7 repelling beads joined by 8 springs

Classical beads a to g move in three dimensions. Each of the springs ab, af, bc, cd, ce, de, dg, ef has the energy r²/2, and each of the 21 pairs of beads adds −ln r, r being their distance. Springs can cross. Enclose the lowest energy E₀.

Bounds are rounded outwards (lower ones down, upper ones up), the best c down, and energies in other dimensions up. Gaps come from the printed bounds.

For any w > 0, −ln r ≥ m(w) − wr²/2 with m = (1 + ln w)/2, and equality at w = 1/r². Giving each pair a weight w leaves Σ m(w) plus a quadratic form in the positions, with the matrix Ω = L − L(w), where L is the springs' graph Laplacian and L(w) that of the weights. So Ω ⪰ 0 proves E₀ ≥ Σ m(w).

Equal weights. The degrees are 2, 2, 3, 3, 3, 2, 1, and det(λ − L) = λ(λ² − 4λ + 2)(λ² − 6λ + 7)². Its lowest nonzero root, 0.5858, must cover the eigenvalue 7w of L(w), so w = 0.08368 (rounded down) and E₀ ≥ −15.55.

Paths. There are 8, 9, 3, 1 pairs at graph distances D = 1, 2, 3, 4. Try w = c/D². By Cauchy–Schwarz a pair's r² is at most D times the sum of r² along a shortest path, so it loads each spring there by c/D, shared equally among such paths. The loads, divided by c, are
bc ef: 1 + 3/2 + (3/2)/3 + (1/2)/4 = 3.125
dg: 1 + 2/2 + 2/3 + 1/4 = 2.9167
cd de: 1 + 2/2 + (3/2)/3 + (1/2)/4 = 2.625
ab af: 1 + 2/2 + (1/2)/3 + (1/2)/4 = 2.2917
ce: 1 + 2/2 = 2
Loads up to 1 keep Ω ⪰ 0, so c ≈ 0.3200. The unrounded c gives m ≈ −0.0697, −0.7629, −1.1683, −1.4560 and E₀ ≥ −12.39. Testing Ω directly allows c = 0.3741, for −10.75.

Free weights. E is convex in the Gram matrix of the beads, so its minimum in 6 dimensions is easy to find, and its unrounded distances give the best w, here rounded down.
pairs | D | r | w | m
ab af | 1 | 1.456 | 0.471 | 0.1236
bc ef | 1 | 1.873 | 0.284 | −0.1294
cd de | 1 | 1.638 | 0.372 | 0.0056
ce | 1 | 1.190 | 0.706 | 0.3259
dg | 1 | 1.721 | 0.337 | −0.0438
ac ae | 2 | 2.893 | 0.119 | −0.5643
bd df | 2 | 3.504 | 0.0814 | −0.7542
be cf | 2 | 2.449 | 0.166 | −0.3979
bf | 2 | 2.093 | 0.228 | −0.2392
cg eg | 2 | 3.300 | 0.0918 | −0.6941
ad | 3 | 4.357 | 0.0526 | −0.9725
bg fg | 3 | 5.171 | 0.0373 | −1.1444
ag | 4 | 6.077 | 0.027 | −1.3060
Ω has the diagonal 0.74, 0.732, 1.261, 1.704, 1.261, 0.732, 0.378, and exact elimination finds only the positive pivots 0.740, 0.354, 0.118, 0.138, 0.493, 0.001. So E₀ ≥ −9.346. Weights of 14 digits (<0.01 s) give −9.323087, and with the best of 150 descents in 3D,
−9.323087 ≤ E₀ ≤ −9.323086.

Relative to the spring energy, which the virial theorem fixes at 10.5, the gap is 59% with equal weights, 29% with paths, 14% with the best c and under 0.0001% with free weights. The relaxed optimum spans 2 dimensions (numerically), with Σx² = 27.1, 2.90 along its principal axes. In a ground state the form ½ Σ Ω_ij x_i·x_j of the 14-digit weights can't exceed their gap, 1×10⁻⁶. Past its lowest 3, the eigenvalues of that Ω exceed 0.48, so the squared distances from a plane sum to at most 5×10⁻⁶. In 1D the best found is −7.784.